Contact forces on a line: energy bounds for ABCD with masses 3 : 1 : 2 : 1

Particles on a continuous line, at zero total momentum, have H = Σpᵢ²/2mᵢ − Σgᵢⱼ δ(xᵢ − xⱼ), with ħ = 1, masses m_A = 3, m_B = 1, m_C = 2 and m_D = 1, and couplings g_AB = 1, g_AC = 4, g_AD = 1, g_BC = 0, g_BD = 1 and g_CD = 1. Bound the bottom E of the spectrum of ABCD, and test its stability.

Bounds given as decimals are rounded outwards (lower ones down, upper ones up), and decimal values of ε down. Percentages come from the printed numbers.

Pairs. If the kinetic energy is shared out as Σaᵢⱼpᵢⱼ², with pᵢⱼ conjugate to xᵢ − xⱼ, each attractive pair contributes at least −g²/4a. With μ the reduced mass, the naive a = 1/(6μ) drops the pairs' overall motion, and Hall and Post's a = (mᵢ + mⱼ)/(2μΣm) does not. Their optimized version also mixes spectators' momenta into each pᵢⱼ (particles are numbered alphabetically). Percentages are gaps to the best upper bound, relative to its size.
The attractive pairs AB, AC, AD, BD and CD get a = (2/9, 5/36, 2/9, 1/3, 1/4) and E ≥ −9/8 − 144/5 − 9/8 − 3/4 − 1 = −164/5 (170%), or a = (8/21, 25/84, 8/21, 2/7, 9/28) and E ≥ −21/32 − 336/25 − 21/32 − 7/8 − 7/9 ≥ −16.41 (35%). With p₁₂ = (p₁ − p₂)/2 + (59/125)p₃ + (386/1125)p₄, p₁₃ = (p₁ − p₃)/2 + (10/83)p₂ + (15/166)p₄, p₁₄ = (p₁ − p₄)/2 + (148/649)p₂ + (581/1298)p₃, p₂₄ = (p₂ − p₄)/2 − (34/203)p₁ − (481/2842)p₃ and p₃₄ = (p₃ − p₄)/2 + (283/664)p₁ + (69/332)p₂, the shares can be a = (0.3804, 0.4139, 0.2893, 0.4291, 0.2925), rounded down, and E ≥ −12.63 (3.8%).

Orderings. Cut space into the orderings of the particles, and split each contact's g into shares y and y′ for the two orderings that meet there. In one ordering, give the particles numbers u that step up by y from left to right. Completing the squares |∂ᵢΨ + 2mᵢuᵢΨ|², with Σmu shifted to 0, absorbs those shares and leaves the energy ε = −2[Σmu² − (Σmu)²/Σm], so E ≥ min ε. One choice is y = g/2. Another is Barta's, 2mᵢuᵢ = −∂ᵢ ln ψ for ψ = exp(−Σκᵢⱼ|xᵢ − xⱼ|) with κ = μg, and then ε is ψ's local energy. Mirror images are counted together.
Here κ = 3/4 (AB), 24/5 (AC), 3/4 (AD), 0 (BC), 1/2 (BD) and 2/3 (CD).
ordering | ε for y = g/2 | 2mu from ψ | its ε
ABCD | −12/7 | −63/10, 1/4, 62/15, 23/12 | −12.76
ABDC | −40/7 | −63/10, 1/4, 7/12, 82/15 | −1143/80
ACBD | −111/7 | −63/10, 62/15, 1/4, 23/12 | −12.76
ACDB | −145/7 | −63/10, 62/15, 11/12, 5/4 | −967/80
ADBC | −3 | −63/10, −5/12, 5/4, 82/15 | −14.96
ADCB | −3 | −63/10, −5/12, 82/15, 5/4 | −14.96
BACD | −131/7 | −5/4, −24/5, 62/15, 23/12 | −515/48
BADC | −27/7 | −5/4, −24/5, 7/12, 82/15 | −981/80
BCAD | −111/7 | −5/4, −82/15, 24/5, 23/12 | −13.93
BDAC | −117/7 | −5/4, −11/12, −33/10, 82/15 | −839/80
CABD | −117/7 | −82/15, 33/10, 1/4, 23/12 | −11.16
CBAD | −12/7 | −82/15, −5/4, 24/5, 23/12 | −13.93
Halving is limited by ACDB, where u = (0, 2, 5/2, 3) and E ≥ −2[93/4 − (19/2)²/7] = −145/7 (70%). Barta's choice is limited by ADBC, and gives E ≥ −14.96 (23%).

Best shares. Maximizing min ε, with y + y′ ≥ g at each contact, is a convex problem, whose solution is rounded here. The last column compares its multipliers with the orderings' probabilities in the best one-term trial state, each rounded so that they add up to 1.
ordering | y | ε | probability
ABCD | 1.179, 0.824, 0.026 | −12.20 | 0.036 / 0.037
ABDC | 1.047, 0.211, 0.974 | −12.20 | 0.014 / 0.012
ACBD | 2.014, −0.824, 0.818 | −12.21 | 0.094 / 0.095
ACDB | 1.996, −0.336, 0.182 | −12.19 | 0.119 / 0.128
ADBC | 0.775, 0.789, 0.608 | −12.21 | 0.013 / 0.012
ADCB | 0.839, 1.336, −0.608 | −12.21 | 0.054 / 0.047
BACD | −0.179, 1.979, −0.163 | −12.21 | 0.167 / 0.165
BADC | −0.047, 0.977, 1.163 | −12.20 | 0.059 / 0.056
BCAD | −0.683, 2.021, 0.161 | −12.19 | 0.172 / 0.157
BDAC | 0.226, 0.023, 2.004 | −12.21 | 0.130 / 0.145
CABD | 1.986, −0.319, 0.774 | −12.20 | 0.102 / 0.107
CBAD | 0.683, 1.319, 0.225 | −12.19 | 0.040 / 0.039
So E ≥ −12.21, and with six decimals in y, E ≥ −12.195 (0.21%, 0.09 s).

Upper bounds. The state exp(−Σ c × gap between neighbours) is continuous if each rate c depends only on the two groups that the gap separates, and an ordering then has weight Π1/c, as does its mirror image.
Barta's ψ has c = 63/10 (A|BCD), 5/4 (B|ACD), 82/15 (C|ABD), 23/12 (D|ABC), 121/20 (AB|CD), 13/6 (AC|BD) and 403/60 (AD|BC), and the weighted mean of its unrounded ε gives E ≤ −12.12. Rates (6.3, 1.4, 5.6, 1.9, 6.2, 2.4, 6.5) give −12.154, and a sum of six such terms gives −12.169 (6.9 s).

Result. The same method bounds the fragments, whose energies are the break-up thresholds. For the whole cluster, −12.195 ≤ E ≤ −12.169. The thresholds obey E(ACD) ≥ −11.035, E(ABC) ≥ −10.015, E(BD) + E(AC) ≥ −9.850 and E(ABD) ≥ −1.335, and the rest are no lower than the last, so ABCD is stable by at least 1.1.